Six quantum particles joined as a network of 8 bonds: bounds from springs

Six distinguishable particles of mass 1, except that number 5 has mass 2, move in the three-dimensional continuum at zero total momentum. They are bonded along 12, 16, 23, 34, 35, 36, 45, 56, and H = Σpᵢ²/2mᵢ + Σ_bonds v(r), with ħ = 1. Bound the ground-state energy E for v = −1/r and v = r⁴.

Bounds are rounded outwards (lower ones down, upper ones up), and the constants in their formulas in the safe direction. Percentages come from the printed numbers.

If the kinetic energy is at least Σap², with each p conjugate to its bond, then E is at least the sum of the lowest levels e(a) of ap² + v. The naive split divides each particle's 1/2m equally among its bonds. Any springs kr²/2 on the bonds give a split that wastes nothing: if their ground state has ⟨r²⟩ = (3/2)D on a bond, then a = kD²/2 and p = Σₗ⟨rₗ·r⟩pₗ/⟨r²⟩ (optimized Hall–Post). In the tables D, a and e are rounded down in turn, and sums count each bond of a row. For k = 1 the normal modes' z = ω² solve 2z⁵ − 29z⁴ + 158z³ − 403z² + 476z − 203 = 0, and are 0.975, 2.15, 2.69, 3.41, 5.27, so Σω = ΣD ≈ 8.24.
bonds | naive a | D | a
12 | 1/4 + 1/4 = 1/2 | 1.19276 | 0.71133
16 | 1/4 + 1/6 = 5/12 | 1.15556 | 0.66765
23 | 1/4 + 1/8 = 3/8 | 1.13136 | 0.63998
34 | 1/8 + 1/4 = 3/8 | 1.07539 | 0.57823
35 | 1/8 + 1/12 = 5/24 | 0.82273 | 0.33844
36 | 1/8 + 1/6 = 7/24 | 0.99289 | 0.49291
45 | 1/4 + 1/12 = 1/3 | 0.96153 | 0.46226
56 | 1/12 + 1/6 = 1/4 | 0.90522 | 0.40971

For v = −1/r, scaling gives e(a) = −0.25/a. The best springs obey k ∝ 1/D^(3/2), solved by iteration (0.05 s) and rounded.
bond | naive e | e at k = 1 | tuned k | D | a | e
12 | −0.5000 | −0.3515 | 0.28 | 2.1540 | 0.6495 | −0.3850
16 | −0.6000 | −0.3745 | 0.33 | 1.9317 | 0.6156 | −0.4062
23 | −0.6667 | −0.3907 | 0.35 | 1.8555 | 0.6025 | −0.4150
34 | −0.6667 | −0.4324 | 0.56 | 1.3532 | 0.5127 | −0.4877
35 | −1.2000 | −0.7387 | 1 | 0.9217 | 0.4247 | −0.5887
36 | −0.8572 | −0.5072 | 0.64 | 1.2385 | 0.4908 | −0.5094
45 | −0.7500 | −0.5409 | 0.71 | 1.1560 | 0.4743 | −0.5271
56 | −1.0000 | −0.6102 | 0.82 | 1.0523 | 0.4540 | −0.5507
Summing over bonds gives E ≥ −6.2406 (naive), −3.9461 (k = 1) and −3.8698 (tuned k). Parabolas α + 0.144 kr²/2 that touch v lie above it, so envelope theory gives Σα + (3/2)Σω ≤ −5.1608 + 9.0691 × √0.144, and E ≤ −1.7193. A Gaussian with variances sD has ⟨H⟩ ≤ 2.2673/s − 5.4571/√s, so E ≤ −3.2836 at s = 0.69. Write it as exp(−ρ²/4s). Any function of this hyperradius ρ sees at most −0.60462∇² − 20.057/ρ in 15 dimensions, the operator that reproduces those terms, so E ≤ −3.3946. A sum of 50 Gaussians reaches −3.6231 (12 s).
Thus −3.8698 ≤ E ≤ −3.6231. Relative to the best upper bound, the three splits fall short by 72%, 8.9% and 6.8%, and the envelope misses by 53%. Tuning the springs closes 24% of the gap left at k = 1.

For v = r⁴, scaling gives e(a) ≥ 3.79967 a^(2/3). The best springs obey k ∝ D, solved by iteration (0.04 s) and rounded.
bond | naive e | e at k = 1 | tuned k | D | a | e
12 | 2.393 | 3.0277 | 1 | 1.20123 | 0.72147 | 3.0565
16 | 2.119 | 2.9025 | 0.98 | 1.17712 | 0.67894 | 2.9351
23 | 1.975 | 2.8217 | 0.96 | 1.16039 | 0.64632 | 2.8403
34 | 1.975 | 2.6372 | 0.94 | 1.13340 | 0.60375 | 2.7142
35 | 1.335 | 1.8453 | 0.75 | 0.90724 | 0.30865 | 1.7353
36 | 1.671 | 2.3709 | 0.88 | 1.05979 | 0.49418 | 2.3750
45 | 1.826 | 2.2716 | 0.86 | 1.03314 | 0.45897 | 2.2608
56 | 1.507 | 2.0960 | 0.82 | 0.98774 | 0.40000 | 2.0627
Summing over bonds gives E ≥ 14.801 (naive), 19.9729 (k = 1) and 19.9799 (tuned k). Parabolas α + 3.74 kr²/2 that touch v lie below it, so envelope theory gives Σα + (3/2)Σω ≥ −5.696 + 11.768 × √3.74, and E ≥ 17.062. A Gaussian with variances sD has ⟨H⟩ ≤ 2.9422/s + 141.74 s², so E ≤ 20.233 at s = 0.218. Functions of its hyperradius see at most −0.78459∇² + 0.55585 ρ⁴ in 15 dimensions, so E ≤ 20.155. A sum of 50 Gaussians reaches 20.054 (3.2 s).
Thus 19.9799 ≤ E ≤ 20.054. Relative to the best upper bound, the three splits fall short by 26%, 0.40% and 0.37%, and the envelope misses by 15%. Tuning the springs closes 9% of the gap left at k = 1.